An off-centre donor in a flat parabolic dot and a perpendicular magnetic field

The confinement has ω_x = 2 and ω_y = 2, and B = 1 lies along z. In effective atomic units and without spin, H = ½(p + A)² + 2(x − 1)² + 2y² − 1/r, with A = (−½y, ½x). Enclose E, the lowest level, in the 2D continuum.

Bounds, including intermediate ones, are rounded outwards (lower ones down, upper ones up). Gaps and percentages come from the printed numbers.

Expanded, H = H₀ − 1/r with H₀ = ½p² + 2.125r² − 4x + ½L_z + 2. Its normal modes have Ω⁴ − 9Ω² + 16 = 0, or Ω = 1.562 and 2.562. So its spectrum starts at E₀ ≈ 2.062.

By the diamagnetic inequality, 0.425(p + A)² − 1/r ≥ −2/0.85. The rest of H is at least 0.778, so E ≥ −1.575. Giving 0.35p² to the attraction puts its level n = 1/2 at −2/0.7. Then H₀ − 0.35p² has Ω⁴ − 3.05Ω² + 1.050625 = 0, or Ω = 0.6292 and 1.629; and a classical minimum of −14/41, so it's at least 0.787. Together, E ≥ −2.071. From above, the trial function e^(−λr) with n, m = 1/2, 0 has ⟨H⟩ = 0.5λ² − 2λ + 2 + 3.1875/λ², and λ = 2.4 gives E ≤ 0.634.

To prove E ≥ ε, show that H − ε has no negative eigenvalue. For a share t of the kinetic energy, write H − ε = [t(p² + λ²)/2 − 1/r] + W. The bracket is diagonal in the Sturmians, which are Coulomb functions with the common exponent λ and ⟨1/r⟩ = 1. Its entries are tλn − 1, with n = radial nodes + |m| + ½, so only the first few are negative. If W ≥ 0, then W ≥ WP(PWP)⁻¹PW for any projector P (Aronszajn), and with P on a few Sturmians that leaves a finite matrix. For one function φ, with w = ⟨s, Wφ⟩ on each Sturmian s, the determinant changes sign, so that one negative eigenvalue is lifted, if ⟨φ, Wφ⟩ + Σw²/(tλn − 1) < 0. Sturmians left out of a table have w = 0.

Take t = 0.38, λ = 3 and ε = −0.23. Then H₀ − 0.19p² has Ω⁴ − 5.77Ω² + 5.6882 = 0, or Ω = 1.1233 and 2.1233; and a classical minimum of −38/477, so it's at least 1.5436. That is at least ε + tλ²/2 = 1.48, so W ≥ 0. For the single Sturmian φ with n, m = 1/2, 0, which L_z annihilates,
  Wφ = [0.93/r − 2.27 + 2.125r² − 4x]φ.
The table has each operator's element between s and φ at λ = 1. By scaling, w is their sum with the weights −2.27/3 ≈ −0.75667, 2.125/3³ ≈ 0.078704 and −4/3² ≈ −0.44444, plus 0.93 for s = φ.
s (n, m) | overlap | r² | x | w | tλn − 1 | w²/(tλn − 1)
1/2, 0 | 1/2 | 3/4 | 0 | 0.6107 | −0.43 | −0.8673
3/2, 0 | −1/2 | −9/4 | 0 | 0.2013 | 0.71 | 0.05707
3/2, 1 | 0 | 0 | 3√2/8 | −0.2357 | 0.71 | 0.07825
3/2, −1 | 0 | 0 | 3√2/8 | −0.2357 | 0.71 | 0.07825
5/2, 0 | 0 | 9/4 | 0 | 0.1771 | 1.85 | 0.01695
5/2, 1 | 0 | 0 | −√6/8 | 0.1361 | 1.85 | 0.01001
5/2, −1 | 0 | 0 | −√6/8 | 0.1361 | 1.85 | 0.01001
7/2, 0 | 0 | −3/4 | 0 | −0.05903 | 2.99 | 0.0012
The last column and ⟨φ, Wφ⟩ = 0.6107 add up to −0.0049 < 0. That lifts the bracket's only negative entry, so E ≥ −0.23.

A mixture φ = Σ c·s does better, at t = 0.45, λ = 2.5 and ε = −0.04. Then H₀ − 0.225p² has Ω⁴ − 5.175Ω² + 4.358 = 0, or Ω = 1.0289 and 2.0289; and a classical minimum of −18/167, so it's at least 1.4211. That covers ε + tλ²/2 = 1.36625. With ⟨X⟩ for ⟨s, Xφ⟩ at λ = 2.5,
  w = ⟨s, Wφ⟩ = 1.375·n·c − 1.085⟨1⟩ + 2.125⟨r²⟩ − 4⟨x⟩ + 0.5⟨L_z⟩.
s (n, m) | c | ⟨1⟩ | ⟨r²⟩ | ⟨x⟩ | ⟨L_z⟩ | w | tλn − 1 | w²/(tλn − 1)
1/2, 0 | 10 | 2.000 | 0.4800 | 0.1697 | 0 | 5.046 | −0.4375 | −58.20
3/2, 0 | 0 | −2.000 | −1.440 | −0.5091 | 0 | 1.146 | 0.6875 | 1.910
3/2, 1 | 1 | 0.60000 | 0.48000 | 0.84853 | 0.60000 | −0.6626 | 0.6875 | 0.6386
3/2, −1 | 1 | 0.6000 | 0.4800 | 0.8485 | −0.6000 | −1.263 | 0.6875 | 2.320
5/2, 0 | 0 | 0 | 1.440 | 0.5091 | 0 | 1.024 | 1.8125 | 0.5785
5/2, 1 | 0 | −0.3464 | −0.8314 | −0.4899 | −0.3464 | 0.3955 | 1.8125 | 0.086
5/2, −1 | 0 | −0.3464 | −0.8314 | −0.4899 | 0.3464 | 0.7419 | 1.8125 | 0.30
5/2, 2 | 0 | 0 | 0 | 0.3464 | 0 | −1.386 | 1.8125 | 1.060
5/2, −2 | 0 | 0 | 0 | 0.3464 | 0 | −1.386 | 1.8125 | 1.060
7/2, 0 | 0 | 0 | −0.4800 | −0.1697 | 0 | −0.3412 | 2.9375 | 0.040
7/2, 1 | 0 | 0 | 0.5879 | 0 | 0 | 1.249 | 2.9375 | 0.5311
7/2, −1 | 0 | 0 | 0.5879 | 0 | 0 | 1.249 | 2.9375 | 0.5311
7/2, 2 | 0 | 0 | 0 | −0.1549 | 0 | 0.6196 | 2.9375 | 0.13
7/2, −2 | 0 | 0 | 0 | −0.1549 | 0 | 0.6196 | 2.9375 | 0.13
9/2, 1 | 0 | 0 | −0.1518 | 0 | 0 | −0.3226 | 4.0625 | 0.026
9/2, −1 | 0 | 0 | −0.1518 | 0 | 0 | −0.3226 | 4.0625 | 0.026
Here Σ cw = 48.53 and the last column sums to −48.83. Their total is negative, so E ≥ −0.04.

Now P takes all Sturmians with n ≤ N. The upper bound is Rayleigh–Ritz's in the same shells, with its own λ, and both are checked in interval arithmetic.
N | functions | λ | t | lower | upper | gap/binding | seconds, given λ
1/2 | 1 | 3 | 0.38 | −0.22 | 0.64 | 0.43 | 0.01
3/2 | 4 | 2.5 | 0.45 | −0.016 | 0.18 | 0.098 | 0.01
5/2 | 9 | 4 | 0.218 | 0.039 | 0.091 | 0.026 | 0.02
9/2 | 25 | 5 | 0.1459 | 0.0594 | 0.0636 | 0.0021 | 0.03
13/2 | 49 | 4 | 0.2161 | 0.06113 | 0.06143 | 1.5e-4 | 0.05
19/2 | 100 | 5 | 0.1458 | 0.0612783 | 0.0612821 | 1.9e-6 | 0.09
27/2 | 196 | 5 | 0.1458 | 0.061279716 | 0.061279744 | 1.4e-8 | 0.3
With E₀ ≈ 2.0615528128, the binding energy obeys 2.000273068 ≤ E₀ − E ≤ 2.000273097, and relative gaps use its lower end. The earlier lower bounds fall short of the best upper one by 82% (diamagnetic inequality), 107% (shared kinetic energy), 15% (one-function projection) and 5.1% (mixture). For a host like GaAs (mass 0.067, permittivity 12.5) the energy unit is 11.7 meV, so this level lies about 23.4 meV below E₀ at 6.75 T.

Perturbation theory from −2 adds 179/64 at first order, and −0.7012 (|m| = 0) and −1.3125 (|m| = 1) at second order. Its total, −1.22, is below the best lower bound by 64% of the binding energy.

Keeping only the lowest angular momenta, at N = 13/2 and the same λ, with t searched afresh:
max abs(m) | its weight in ψ at N = 27/2 (uncertified) | lower | upper
0 | 0.8444 | −0.21 | 0.57
1 | 0.1381 | 0.042 | 0.133
2 | 0.0155 | 0.0592 | 0.072
3 | 0.0018 | 0.06095 | 0.0628
4 | 1.9e-4 | 0.06108 | 0.06159

The best Ritz function's moments (uncertified), with the first trial's in brackets, are ⟨1/r⟩ ≈ 3.65 (4.80), ⟨x²⟩ ≈ 0.308 (0.130), ⟨y²⟩ ≈ 0.136 (0.130), ⟨x⟩ ≈ 0.327 (0) and ⟨L_z⟩ ≈ −0.0629 (0).

Varying the offset, which leaves E₀ the same:
offset | binding at least | at most
0.1 | 3.4776 | 3.4779
0.6 | 2.9297 | 2.9298
1 | 2.0002 | 2.0003
1.3 | 1.2120 | 1.2122

The lowest level of H + gx is concave in g, and its slope is the mean ⟨x⟩. So the chords between lower bounds at ±g and E ≤ 0.061279744 enclose that mean.
g | lower at g | lower at −g | mean ≥ | ≤
1 | 0.313265819 | −0.395316920 | 0.25 | 0.46
0.1 | 0.093103538 | 0.027554019 | 0.318 | 0.338
0.01 | 0.064545135 | 0.057995213 | 0.3265 | 0.3285